Weighted clusters for the spin-1 bilinear-biquadratic model on the bilayer kagome lattice, J = (1, 1), b = 0.2

Spins 1 sit on the infinite bilayer kagome lattice. Its 2D cell has six sites (A1 to A6), and A2(0,1) is A2 shifted by (0,1) cells. Each cell's 15 bonds form two symmetry classes:
class 1, J₁ = 1: A1–A2, A1–A2(0,1), A1–A3, A1–A3(−1,1), A2–A3, A2–A3(−1,0), A4–A5, A4–A5(−1,1), A4–A6, A4–A6(0,1), A5–A6, A5–A6(1,0) (in a layer, making separate nets)
class 2, J₂ = 1: A1–A4, A2–A6, A3–A5 (rungs, making dimers)
H = Σ J [Sᵢ·Sⱼ + b (Sᵢ·Sⱼ)²] counts each bond once, with b = 0.2 and ħ = 1. Bound the ground-state energy per site, e.

Bounds are rounded outwards (lower ones down, upper ones up), and a tiny safety margin can shift even round values. Unless stated otherwise, gaps and percentages come from the printed numbers.

Let c₁, c₂ be the means of ⟨S·S⟩ over each class and q₁, q₂ those of ⟨(S·S)²⟩ over each class. Then e = 2c₁ + 0.5 c₂ + 0.4 q₁ + 0.1 q₂. One bond has S·S = −2, −1, 1 at total spin 0, 1, 2, with levels −1.2, −0.8, 1.2. Term by term, e ≥ −(5/2) × 1.2 = −3.0000.

Any state bounds e from above. These repeat a unit along the given cell vectors, perhaps with commuting or disjoint gates on top, so that interval arithmetic can evaluate them on the infinite lattice.
optimized unit | repeated by | e ≤
six unentangled spins | (1,0) (0,1) | −0.6786
one 10-site and one 8-site cluster | (1,0) (1,−3) | −0.8875
one 6-site cluster joined by two 3-site gates | (1,0) (0,1) | −0.9941

For Anderson's cluster bound, spread one cell's total couplings, 12 for c₁, 3 for c₂, 2.4 for q₁ and 0.6 for q₂, over the matching terms in a cluster, to make an operator W. Averaged over its symmetry copies, ⟨W⟩ = 6e in the ground state, so e ≥ λ/6 for its lowest eigenvalue λ. The weights can be tuned, and other terms added with weights that cancel over equivalent places, since neither changes that average. These are six of 29 clusters tried with tuned weights, each the best trade-off of bound and simplicity in its size range, except IV, picked as a weaker contrast:
I, a class-1 triangle with one of its nine neighbours: A1, A2, A3, A6
II, A1 with four of its five neighbours: A1, A2, A3, A2(0,1), A4
III, A1 with its five neighbours: A1, A4, A2, A3, A2(0,1), A3(−1,1)
IV, a class-1 triangle with three of its nine neighbours: A1, A2, A3, A4, A5, A6
V, a class-1 triangle with five of its nine neighbours: A1, A2, A3, A6, A4, A5, A1(0,−1), A3(−1,0)
VI, a class-1 triangle with seven of its nine neighbours: A1, A2, A3, A6, A4, A5, A1(1,−1), A3(−1,1), A2(1,0), A2(0,1)

The table has certified lower bounds on e, with the number of free weights in brackets. The gap is from a row's best bound to the best trial state's energy, relative to 1.6608, that state's depth below the infinite-temperature energy 2/3.
cluster | sites | bonds by class | equal weights | tuned weights | added pair terms | added four-site terms | gap | seconds
I | 4 | 3+1 | −1.7328 | −1.6211 (2) | none free | none free | 38% | 0.1
II | 5 | 4+1 | −1.6561 | −1.3741 (6) | −1.3607 (10) | −1.3442 (13) | 21% | 0.2
III | 6 | 6+1 | −1.4657 | −1.2064 (2) | none free | none free | 13% | 0.3
IV | 6 | 6+3 | −1.6149 | none free | none free | none free | 37% | 0.1
V | 8 | 9+3 | −1.4068 | −1.2003 (12) | −1.1838 (18) | −1.1756 (51) | 11% | 5
VI | 10 | 12+3 | −1.3940 | −1.1822 (14) | −1.1723 (30) | not run | 11% | 38
On VI, tuned weights close 53% of the gap from −1.3940 and added pair terms 2.5%. The 5 sites of II beat the 6 of IV by 0.2707.

Number the sites of VI from 1 to 10. Each row's terms share its weight evenly.
for | terms | equal weight | mean in a ground state of that W | tuned weight
c₁ | 1–2, 2–3 | 2 | −0.717 | 3.291
c₁ | 1–3 | 1 | −0.363 | 2.689
c₁ | 1–8, 3–7 | 2 | −0.819 | 2.684
c₁ | 1–10, 3–9 | 2 | −0.819 | 2.684
c₁ | 4–5, 4–6 | 2 | −0.779 | 0.01
c₁ | 5–6 | 1 | −0.920 | −0.024
c₁ | 7–9, 8–10 | 2 | −1.000 | 0.666
c₂ | 1–5, 3–6 | 2 | −0.983 | 2.828
c₂ | 2–4 | 1 | −1.274 | 0.172
q₁ | 1–2, 2–3 | 0.4 | 1.615 | 0.157
q₁ | 1–3 | 0.2 | 1.434 | 0.856
q₁ | 1–8, 3–7 | 0.4 | 1.295 | 0.901
q₁ | 1–10, 3–9 | 0.4 | 1.295 | 0.901
q₁ | 4–5, 4–6 | 0.4 | 1.365 | 0.142
q₁ | 5–6 | 0.2 | 1.318 | 0.013
q₁ | 7–9, 8–10 | 0.4 | 1.000 | −0.57
q₂ | 1–5, 3–6 | 0.4 | 1.964 | 0.493
q₂ | 2–4 | 0.2 | 2.322 | 0.107
Equal weights let c₁ be −1.000 on 7–9 but −0.363 on the equivalent 1–3. Tuning gives these two terms the weights 0.33 and 2.7, and both means become −0.701 in a mixture of the tuned W's lowest states. For total Sᶻ = 0, 1, 2, 3, 4, W's lowest levels are −7.0940, −7.0933, −7.0933, −7.0854, −7.0027, and no other sector goes below the least of them. With these rounded weights, interval Cholesky factorization proves W ≥ −7.0940, so e ≥ −1.1824. The table's −1.1822 comes from a separate certificate, with the weights tuned to seven decimals.

That optimum still tells apart operators that the lattice makes equivalent. Added terms equalize the sets (a) and (b) in turn, each the best of up to four tried, using eight of the 16 further free weights.
set | added terms | mean just before its turn | weight
(a) | S·S on 1–4, 3–4 | 0.448 | −1.08
(a) | S·S on 1–6, 3–5 | 0.498 | −0.013
(a) | S·S on 2–5, 2–6 | 0.477 | −0.204
(a) | S·S on 5–8, 6–7 | 0.516 | 0.649
(a) | S·S on 5–10, 6–9 | 0.516 | 0.648
(b) | (S·S)² on 1–4, 3–4 | 1.049 | 0.224
(b) | (S·S)² on 1–6, 3–5 | 1.050 | 0.303
(b) | (S·S)² on 2–5, 2–6 | 1.034 | −0.115
(b) | (S·S)² on 5–8, 6–7 | 1.023 | −0.207
(b) | (S·S)² on 5–10, 6–9 | 1.023 | −0.205
The 18 earlier weights are now 3.18, 2.889, 2.738, 2.735, −0.021, 0.003, 0.476, 2.972, 0.028, 0.394, 0.799, 0.747, 0.745, 0.119, 0.012, −0.416, 0.494, 0.106. With this rounding, W ≥ −7.0383, so e ≥ −1.1731, a gain of 0.0093. With unrounded weights, the two steps bring 87% and 13% of the gain. The table's −1.1723 comes from a separate certificate, with all 30 free weights tuned to seven decimals.

The best lower bound is the table's entry for VI with added pair terms, whose certificate isn't printed. So −1.1723 ≤ e ≤ −0.9941, which is 0.3155 to 0.4937 below the unentangled state's −0.6786.
uncertified mean | optimum of cluster VI | best trial state | difference × coefficient in e
c₁ | −0.6938 | −0.6196 | 0.1484
c₂ | −1.2078 | −1.1635 | 0.0222
q₁ | 1.4881 | 1.5208 | 0.0131
q₂ | 2.2400 | 2.1847 | −0.0055
The last column adds up to 0.1782, which is cluster VI's gap.

Retuning cluster V, without added terms, at other values of b gives these bounds, beside its uncertified means:
b | e ≥ | c₁ | c₂ | q₁ | q₂
−0.4 | −4.0336 | −0.60 | −1.47 | 1.89 | 2.93
−0.2 | −3.0117 | −0.63 | −1.53 | 1.76 | 2.89
0 | −2.0572 | −0.67 | −1.44 | 1.61 | 2.66
0.4 | −0.4353 | −0.72 | −0.91 | 1.36 | 1.80
0.6 | 0.2566 | −0.69 | −0.71 | 1.27 | 1.54
1 | 1.4999 | −0.57 | −0.48 | 1.15 | 1.17
Used as a trial state at another b, the original ground state has energy e + (2q₁ + 0.5 q₂)(b − 0.2), which can't be below that row's bound. Since e ≤ −0.9941, b = 0.6 gives 2q₁ + 0.5 q₂ ≥ (0.2566 + 0.9941)/0.4 ≥ 3.126 and b = −0.2 gives 2q₁ + 0.5 q₂ ≤ (−3.0117 + 0.9941)/(−0.4) ≤ 5.044.